One electron on the bare nuclei of C₃H₈N₂ (SMILES NC1(N)CC1)

The 13 nuclei of C₃H₈N₂ are fixed by this idealized Z-matrix, in bohr and degrees:
N1
C2 N1 2.71
N3 C2 2.71 N1 108.5
C4 C2 2.82 N1 120.7 N3 144
C5 C4 2.84 C2 59.8 N1 109
H6 N1 1.93 C2 108.1 N3 −50
H7 N1 1.92 C2 111.3 N3 −166
H8 N3 1.92 C2 111.3 N1 −166
H9 N3 1.93 C2 108.1 N1 −50
H10 C4 2.05 C2 118.4 C5 108
H11 C4 2.05 C2 119 C5 −107
H12 C5 2.05 C2 118.4 C4 108
H13 C5 2.05 C2 119 C4 −107
One nonrelativistic electron in ℝ³ has H = −½Δ − Σ Zᵢ/rᵢ in atomic units. We enclose the deepest levels of this ion, C₃H₈N₂³⁹⁺.

Bounds are rounded outwards (lower ones down, upper ones up). Percentages come from the printed numbers.

Near a nucleus Z, the other 12 attract by Φ + U₁ + U₂ + …, where the multipole Uₗ has the angular mean square (Mₗrˡ)²/(2l+1), so M₁ is the field. Its 1s level should be near e = −Z²/2 − Φ. Distances are shown rounded, but all sums use them unrounded.
N1: Φ = 6/2.71 + 7/4.40 + 6/4.81 + 6/4.78 + 1/1.93 + 1/1.92 + 1/6.08 + 1/4.61 + 1/6.50 + 1/5.23 + 1/5.17 + 1/6.48 ≈ 8.421, so e ≈ −32.921. The fields, 0.82 from C2, 0.36 from N3, 0.27 from H7, 0.27 from H6 and 8 more, combine to M₁ = 1.54; M₂ = 0.359 and M₃ = 0.203.
C2: Φ = 2×7/2.71 + 2×6/2.82 + 2×1/3.78 + 2×1/3.85 + 2×1/4.20 + 1/4.21 + 1/4.22 ≈ 11.419, so e ≈ −29.419. The fields, 0.95 from N1, 0.95 from N3, 0.75 from C4, 0.75 from C5 and 8 more, combine to M₁ = 0.224; M₂ = 0.469 and M₃ = 0.323.
N3: Φ = 7/4.40 + 6/2.71 + 6/4.79 + 6/4.82 + 1/4.61 + 1/6.08 + 1/1.92 + 1/1.93 + 1/5.17 + 1/6.48 + 1/6.50 + 1/5.24 ≈ 8.417, so e ≈ −32.917. The fields, 0.82 from C2, 0.36 from N1, 0.27 from H8, 0.27 from H9 and 8 more, combine to M₁ = 1.54; M₂ = 0.359 and M₃ = 0.204.
C4: Φ = 7/4.81 + 6/2.82 + 7/4.79 + 6/2.84 + 1/5.69 + 1/4.95 + 1/5.16 + 1/6.34 + 2×1/2.05 + 1/4.22 + 1/4.21 ≈ 9.339, so e ≈ −27.339. The fields, 0.75 from C2, 0.74 from C5, 0.31 from N3, 0.30 from N1 and 8 more, combine to M₁ = 1.64; M₂ = 0.361 and M₃ = 0.194.
C5: Φ = 7/4.78 + 6/2.82 + 7/4.82 + 6/2.84 + 1/6.34 + 1/5.15 + 1/4.97 + 1/5.71 + 1/4.22 + 1/4.20 + 2×1/2.05 ≈ 9.335, so e ≈ −27.335. The fields, 0.75 from C2, 0.74 from C4, 0.31 from N1, 0.30 from N3 and 8 more, combine to M₁ = 1.64; M₂ = 0.361 and M₃ = 0.194.

Cutting space into disjoint balls and their exterior, with Neumann conditions, lowers every level. For a nucleus alone in a ball of radius d, the slopes of hydrogen's regular s and p solutions at Zd give floors, in units of Z²: N (d = 0.8) has its first two levels above −0.503×49 and −0.181×49; C (d = 0.9) has its first two levels above −0.504×36 and −0.183×36; H (d = 0.6) has no level under −2.557. In C2's ball the others attract by at most Σ Z/(distance − 0.9) ≈ 2×7/1.81 + 2×6/1.92 + 2×1/2.88 + 2×1/2.95 + 2×1/3.30 + 1/3.31 + 1/3.32, which rounds up to 16.6. The exterior's potential is harmonic, so it is lowest on some ball's surface. For each ball, here are that attraction, the floors under its first two levels, and the floor under the potential on its surface.
ball | others | first | second | surface
N1, N3 | 11.2 | −35.9 | −20.1 | −20.0
C2 | 16.6 | −34.8 | −23.2 | −23.3
C4, C5 | 13.1 | −31.3 | −19.7 | −19.8
H7 (the worst H) | 12.7 | −15.3 | – | −14.4
So at most 5 levels lie under ρ = −23.3, set by C2's surface, and the ground energy is at least −35.9, against −800 for the united atom.

With that count, Temple's lower bound lies about σ²/(−23.3 − e) under the energy of a trial function with variance σ². A plain 1s has σ² ≈ M₁²/Z² + 9M₂²/2Z⁴ + 45M₃²/Z⁶. The factor 1 + Σ Uₗ(1/(lZ²) + r/((l+1)Z)), over l ≤ L, cancels those multipoles and gains about 9M₁²/4Z⁴ + 15M₂²/2Z⁶ + 525M₃²/8Z⁸.
N1: σ² ≈ 1.54²/49 + 0.359²/534 + 0.203²/2614 ≈ 0.049, and with every remainder bounded it is at most 0.049, costing 0.049/9.62 = 0.0051. Polarizing gains 0.0022 + 8.2×10⁻⁶ + 4.7×10⁻⁷, and leaves σ² ≤ 0.00042, 6.6×10⁻⁵, 4.5×10⁻⁵ for L = 1, 2, 3.
C2: σ² ≈ 0.224²/36 + 0.469²/288 + 0.323²/1037 ≈ 0.0023, and with every remainder bounded it is at most 0.0024, costing 0.0024/6.12 = 0.00039. Polarizing gains 8.7×10⁻⁵ + 3.5×10⁻⁵ + 4.1×10⁻⁶, and leaves σ² ≤ 0.00091, 0.00012, 4.8×10⁻⁶ for L = 1, 2, 3.
N3: σ² ≈ 1.54²/49 + 0.359²/534 + 0.204²/2614 ≈ 0.049, and with every remainder bounded it is at most 0.049, costing 0.049/9.62 = 0.0051. Polarizing gains 0.0022 + 8.2×10⁻⁶ + 4.7×10⁻⁷, and leaves σ² ≤ 0.00042, 6.6×10⁻⁵, 4.5×10⁻⁵ for L = 1, 2, 3.
C4: σ² ≈ 1.64²/36 + 0.361²/288 + 0.194²/1037 ≈ 0.075, and with every remainder bounded it is at most 0.077, costing 0.077/4.04 = 0.019. Polarizing gains 0.0047 + 2.1×10⁻⁵ + 1.5×10⁻⁶, and leaves σ² ≤ 0.0011, 0.00025, 0.00021 for L = 1, 2, 3.
C5: σ² ≈ 1.64²/36 + 0.361²/288 + 0.194²/1037 ≈ 0.075, and with every remainder bounded it is at most 0.076, costing 0.076/4.04 = 0.019. Polarizing gains 0.0047 + 2.1×10⁻⁵ + 1.5×10⁻⁶, and leaves σ² ≤ 0.0011, 0.00025, 0.00021 for L = 1, 2, 3.

Lehmann's method treats the 5 functions together: if (H−λ)(H−ρ) is negative on the span of m of them, m levels lie between λ and ρ. Terms between sites are bounded by Cauchy–Schwarz. This and Ritz's upper bounds take 0.7 s of interval arithmetic. The table has each level's enclosure without polarization, its widths before rounding as L grows, and the best enclosure.
level | near | L=0 | widths at L=1, 2, 3 | best | width/Φ
1 | N1 | [−32.9265, −32.9213] | 4×10⁻⁵, 6×10⁻⁶, 4×10⁻⁶ | [−32.923561, −32.923556] | 6×10⁻⁵%
2 | N3 | [−32.9225, −32.9173] | 4×10⁻⁵, 6×10⁻⁶, 4×10⁻⁶ | [−32.919565, −32.919559] | 7×10⁻⁵%
3 | C2 | [−29.41928, −29.41889] | 0.0001, 2×10⁻⁵, 1×10⁻⁶ | [−29.4190220, −29.4190209] | 1×10⁻⁵%
4 | C4 | [−27.358, −27.338] | 0.0004, 0.0001, 0.0002 | [−27.3437, −27.3434] | 0.003%
5 | C5 | [−27.354, −27.334] | 0.0003, 0.0001, 0.0001 | [−27.3399, −27.3396] | 0.003%

Only the rounding of the Z-matrix makes Φ differ within {N1, N3} and {C4, C5}, which symmetry would make equivalent. The C levels spread over at least 2.07, from C2 up to C5. To more digits C4's e is in [−27.3387440, −27.3387439], so level 4 lies between 0.00465 and 0.00496 below it. The balls' −35.9 was 9.0% too low.